Three lower bounds compared for a well between two plateaus

(a) A particle on the line has H = −d²/dx² + V with V = 8 tanh⁴x + (1/2) tanh²x + 4 tanh x (ħ²/2m = 1). E₀ is its lowest energy. Bound E₀ by a solvable potential, by a factorization and by Temple's inequality.
(b) As in (a), with V = 12 tanh⁴x + (1/2) tanh²x + 4 tanh x.

Bounds are rounded outwards (lower ones down, upper ones up), and energy variances are rounded up. Gaps, percentages and ratios of misses come from the rounded numbers as printed.

(a) Put t = tanh x ∈ (−1, 1), so that t′ = 1 − t² and V = 8t⁴ + t²/2 + 4t, which tends to 9/2 on the left and 25/2 on the right.

The Rosen–Morse potential V₀ = 6t² + 4t has levels eₙ = 6 − (2 − n)² − 4/(2 − n)² while 2 − n > √2, and a continuum from 2. Since
  V − V₀ + 19/20 = 8t⁴ − 11t²/2 + 19/20 = 8(t² − 11/32)² + 3/640 ≥ 0
min–max gives E₀ ≥ 1 − 19/20 = 1/20.

For real W(x), integrating ‖ψ′ + Wψ‖² by parts gives H = A†A + U, with A = d/dx + W and U = V + W′ − W². As A†A ≥ 0, E₀ ≥ inf U, and a number lies under U if the difference can be written with no negative term. With W = kt² + bt + a, U = (8 − k²)t⁴ − (2bk + 2k)t³ + (−2ak − b² − b + 1/2)t² + (−2ab + 2k + 4)t + b − a², and inf U is largest near a = 0.860, b = 1.33 and k = −1.27. For W = −4t²/3 + 4t/3 + 5/6,
  W′ = 8t³/3 − 4t²/3 − 8t/3 + 4/3 and W² = 16t⁴/9 − 32t³/9 − 4t²/9 + 20t/9 + 25/36
  U = 56t⁴/9 + 56t³/9 − 7t²/18 − 8t/9 + 23/36
  U − 5/12 = 56t⁴/9 + 56t³/9 − 7t²/18 − 8t/9 + 2/9 = (56/9)(t² + t/2 − 1/6)² + (7/54)(t + 4/7)² + 4/567 ≥ 0
so E₀ ≥ 5/12 > 0.416.

Let E₁ be the bottom of the rest of the spectrum. The Rosen–Morse potential V₀ = 12t² + 4t has levels eₙ = 12 − (3 − n)² − 4/(3 − n)² while 3 − n > √2, and a continuum from 8. Since
  V − V₀ + 25/6 = 8t⁴ − 23t²/2 + 25/6 = 8(t² − 23/32)² + 13/384 ≥ 0
min–max gives E₁ ≥ 7 − 25/6 = 17/6. If E₁ ≥ ρ, then (H − E₀)(H − ρ) ≥ 0, so a state of mean energy η < ρ and variance σ² gives Temple's bounds η − σ²/(ρ − η) ≤ E₀ ≤ η.

For ψ = φ = e^(−x) (sech x)^(5/2), (H − 3/2)ψ = (8t⁴ − 33t²/4 − t)φ. Averaging over the normalized φ², (n + 5)⟨tⁿ⁺¹⟩ = n⟨tⁿ⁻¹⟩ − 2⟨tⁿ⟩, so ⟨t⟩ = −2/5, ⟨t²⟩ = 3/10, ⟨t³⟩ = −1/5, ⟨t⁴⟩ = 13/80, ⟨t⁵⟩ = −1/8, ⟨t⁶⟩ = 17/160 and ⟨t⁸⟩ = 49/640. Then
  (ψ, (H − 3/2)ψ) = ⟨8t⁴ − 33t²/4 − t⟩ = 13/10 − 99/40 + 2/5 = −31/40
  ‖(H − 3/2)ψ‖² = ⟨64t⁸ − 132t⁶ − 16t⁵ + 1089t⁴/16 + 33t³/2 + t²⟩ = 49/10 − 561/40 + 2 + 14157/1280 − 33/10 + 3/10 = 1197/1280
so η = 3/2 − 31/40 = 29/40 and σ² = 1197/1280 − (31/40)² = 2141/6400. Thus E₀ ≥ 29/40 − (2141/6400)/(17/6 − 29/40) = 4585/8096 > 0.566.

So 0.566 ≤ E₀ ≤ 0.725, a gap of 7.6% of the zero-point energy (2.08). Numerically (uncertified) E₀ ≈ 0.6956. On the same scale the lower bounds 0.050, 0.416 and 0.566 miss it by 31%, 13% and 6.2%, and the upper by 1.4%. Here Temple's inequality comes 0.2796/0.1296 ≈ 2.2 times closer than the factorization.

(b) Put t = tanh x ∈ (−1, 1), so that t′ = 1 − t² and V = 12t⁴ + t²/2 + 4t, which tends to 17/2 on the left and 33/2 on the right.

The Rosen–Morse potential V₀ = 204t²/25 + 96t/25 has levels eₙ = 204/25 − (12/5 − n)² − (2304/625)/(12/5 − n)² while 12/5 − n > 4√3/5, and a continuum from 108/25. Since
  V − V₀ + 7/5 = 12t⁴ − 383t²/50 + 4t/25 + 7/5 = 12(t² − 1/3)² + (17/50)(t + 4/17)² + 61/1275 ≥ 0
min–max gives E₀ ≥ 44/25 − 7/5 = 9/25.

With W = kt³ + bt + a, U = −k²t⁶ + (−2bk − 3k + 12)t⁴ − 2akt³ + (−b² − b + 3k + 1/2)t² + (4 − 2ab)t + b − a², and inf U is largest near a = 0.816, b = 2.02 and k = 1.11. For W = 9t³/8 + 2t + 3/4,
  W′ = −27t⁴/8 + 11t²/8 + 2 and W² = 81t⁶/64 + 9t⁴/2 + 27t³/16 + 4t² + 3t + 9/16
  U = −81t⁶/64 + 33t⁴/8 − 27t³/16 − 17t²/8 + t + 23/16
  U − 13/16 = (t + 1/2)²[(1 − t)[(t − 5/6)²(81t/64 + 135/64) + (69/128)(1 − t)] + 1/4] + (7/1024)(t + 3)² ≥ 0
so E₀ ≥ 13/16 > 0.812.

The Rosen–Morse potential V₀ = 12t² + 4t has levels eₙ = 12 − (3 − n)² − 4/(3 − n)² while 3 − n > √2, and a continuum from 8. Since
  V − V₀ + 14/5 = 12t⁴ − 23t²/2 + 14/5 = 12(t² − 23/48)² + 43/960 ≥ 0
min–max gives E₁ ≥ 7 − 14/5 = 21/5.

For ψ = φ = e^(−x) sech³x, (H − 2)ψ = (12t⁴ − 23t²/2 − 2t)φ. Averaging over the normalized φ², (n + 6)⟨tⁿ⁺¹⟩ = n⟨tⁿ⁻¹⟩ − 2⟨tⁿ⟩, so ⟨t⟩ = −1/3, ⟨t²⟩ = 5/21, ⟨t³⟩ = −1/7, ⟨t⁴⟩ = 1/9, ⟨t⁵⟩ = −5/63, ⟨t⁶⟩ = 5/77 and ⟨t⁸⟩ = 5/117. Then
  (ψ, (H − 2)ψ) = ⟨12t⁴ − 23t²/2 − 2t⟩ = 4/3 − 115/42 + 2/3 = −31/42
  ‖(H − 2)ψ‖² = ⟨144t⁸ − 276t⁶ − 48t⁵ + 529t⁴/4 + 46t³ + 4t²⟩ = 80/13 − 1380/77 + 80/21 + 529/36 − 46/7 + 20/21 = 40241/36036
so η = 2 − 31/42 = 53/42 and σ² = 40241/36036 − (31/42)² < 0.572. Thus E₀ ≥ 53/42 − 0.572/(21/5 − 53/42) > 1.067.

So 1.067 ≤ E₀ ≤ 1.262, a gap of 8.0% of the zero-point energy (2.44). Numerically (uncertified) E₀ ≈ 1.2167. On the same scale the lower bounds 0.360, 0.812 and 1.067 miss it by 35%, 17% and 6.1%, and the upper by 1.9%. Here Temple's inequality comes 0.4047/0.1497 ≈ 2.7 times closer than the factorization.